A massless particle in a soft-core van der Waals well in one dimension: local-energy bounds for a nonlocal operator

In the continuum in one dimension (ħ = c = 1), H = |p| + V(r), where |p| = √(−∇²), r = |x| and V = −15/(1 + r⁶). Bound the lowest level E for even parity and odd parity. Gaps are relative to the binding energy.

Bounds are rounded outwards (lower ones down, upper ones up). Gaps come from the printed numbers.

Dividing out x turns the odd sector into the radial problem in D = 3 dimensions, and the even one has D = 1. The kernel of |p| is negative off the diagonal, so Barta's inequality survives: E ≥ inf L, with L = V + (|p|ψ)/ψ, for any positive ψ. Take ψ = z^h Q(z), with z = a²/(a² + r²), h = (D + 1)/2 and a polynomial Q. Since z^h is the Poisson kernel, |p| acts on it by a derivative in a, and further derivatives give |p|z^(h+j) = z^h Tⱼ(z)/a, with T₀ = 2hz − 1 and Tⱼ₊₁ = Tⱼ + [Tⱼ/2 − (1 − z)(hTⱼ + zTⱼ′)]/(h + j). For each number of terms, a is chosen anew and linear programs choose Q, which is rounded to integers, and interval arithmetic proves each infimum. The tables show L at a few radii, the Ritz upper bound from the same functions, and the gap between the two bounds.

For even parity, D = 1, and the recursion starts with T₀ = −1 + 2z, T₁ = −1/2 − 2z + 4z², T₂ = −3/8 − 3z/4 − 3z² + 6z³ and T₃ = −5/16 − z/2 − z² − 4z³ + 8z⁴.
- a = 1 and Q = 1 give L = V + (−1 + 2z) ≥ −14.22, tightest at r ≈ 0.42. This ψ has ⟨|p|⟩ = 1/2 and ⟨V⟩ ≈ −12.083.
- a = 0.6 and Q = 9 − 4z give L = V + (−35 + 130z − 80z²)/(3Q) ≥ −14.09, tightest at r ≈ 0.47.
- a = 0.8 and Q = 1 + 22z − 14z² give L = V + (−135 − 630z + 2600z² − 1680z³)/(16Q) ≥ −13.93, tightest at r ≈ 0 and 0.49.
- a = 1.2 and Q = 7 − 38z + 66z² − 31z³ give L = V + (−245 + 4480z − 25520z² + 41600z³ − 19840z⁴)/(96Q) ≥ −13.78, tightest at r ≈ 0 and 0.51.
- a = 1 and Q = 1 + 102z − 720z² + 1792z³ − 1724z⁴ + 573z⁵ give L ≥ −13.676, tightest at r ≈ 0.18 and 0.59.
terms | L(0.05) | L(0.15) | L(0.3) | L(0.6) | L(1.5) | lower | upper | gap | lower bound's time
1 | −14.00 | −14.04 | −14.15 | −13.86 | −1.60 | −14.22 | −11.583 | 19% | 10 ms
2 | −13.99 | −13.95 | −13.97 | −13.86 | −1.94 | −14.09 | −13.420 | 4.9% | 0.2 s
3 | −13.91 | −13.86 | −13.81 | −13.75 | −3.20 | −13.93 | −13.550 | 2.8% | 0.3 s
4 | −13.76 | −13.72 | −13.69 | −13.70 | −11.39 | −13.78 | −13.583 | 1.4% | 0.4 s
6 | −13.652 | −13.674 | −13.642 | −13.670 | −9.61 | −13.676 | −13.6139 | 0.46% | 0.6 s
With up to eight terms Ritz reaches −13.6163, which leaves a gap of 0.44% of the binding energy, itself about 13.6.

For odd parity, D = 3, and the recursion starts with T₀ = −1 + 4z, T₁ = −1/4 − 2z + 6z², T₂ = −1/8 − z/2 − 3z² + 8z³ and T₃ = −5/64 − z/4 − 3z²/4 − 4z³ + 10z⁴.
- a = 0.8 and Q = 1 give L = V + (−5 + 20z)/4 ≥ −12.46, tightest at r ≈ 0.54. This ψ has ⟨|p|⟩ = 15/8 and ⟨V⟩ ≈ −12.0598.
- a = 0.6 and Q = 5 − 3z give L = V + (−85 + 520z − 360z²)/(12Q) ≥ −12.35, tightest at r ≈ 0.56.
- a = 1.5 and Q = 6 − 21z + 19z² give L = V + (−25 + 452z − 1464z² + 1216z³)/(12Q) ≥ −12.06, tightest at r ≈ 0.56.
- a = 1.2 and Q = 29 − 139z + 212z² − 94z³ give L = V + (−2145 + 49840z − 223920z² + 331520z³ − 150400z⁴)/(192Q) ≥ −11.89, tightest at r ≈ 1.2.
- a = 1 and Q = 1 + 274z − 1777z² + 4100z³ − 3841z⁴ + 1273z⁵ give L ≥ −11.709, tightest at r ≈ 0.28 and 0.62.
terms | L(0.1) | L(0.25) | L(0.5) | L(1.2) | L(2.5) | lower | upper | gap | lower bound's time
1 | −11.33 | −11.69 | −12.42 | −3.47 | −0.85 | −12.46 | −10.184 | 20% | 10 ms
2 | −11.79 | −11.70 | −12.28 | −3.68 | −1.06 | −12.35 | −11.250 | 9.5% | 0.1 s
3 | −11.31 | −11.51 | −12.01 | −9.56 | 0.63 | −12.06 | −11.320 | 6.4% | 0.2 s
4 | −11.78 | −11.71 | −11.84 | −11.85 | 0.65 | −11.89 | −11.568 | 2.8% | 0.3 s
6 | −11.524 | −11.703 | −11.668 | −10.53 | 0.11 | −11.709 | −11.6187 | 0.78% | 0.7 s
With up to eight terms Ritz reaches −11.6237, which leaves a gap of 0.74% of the binding energy, itself about 11.6.

The step from even parity to odd parity is between 1.90 and 2.06.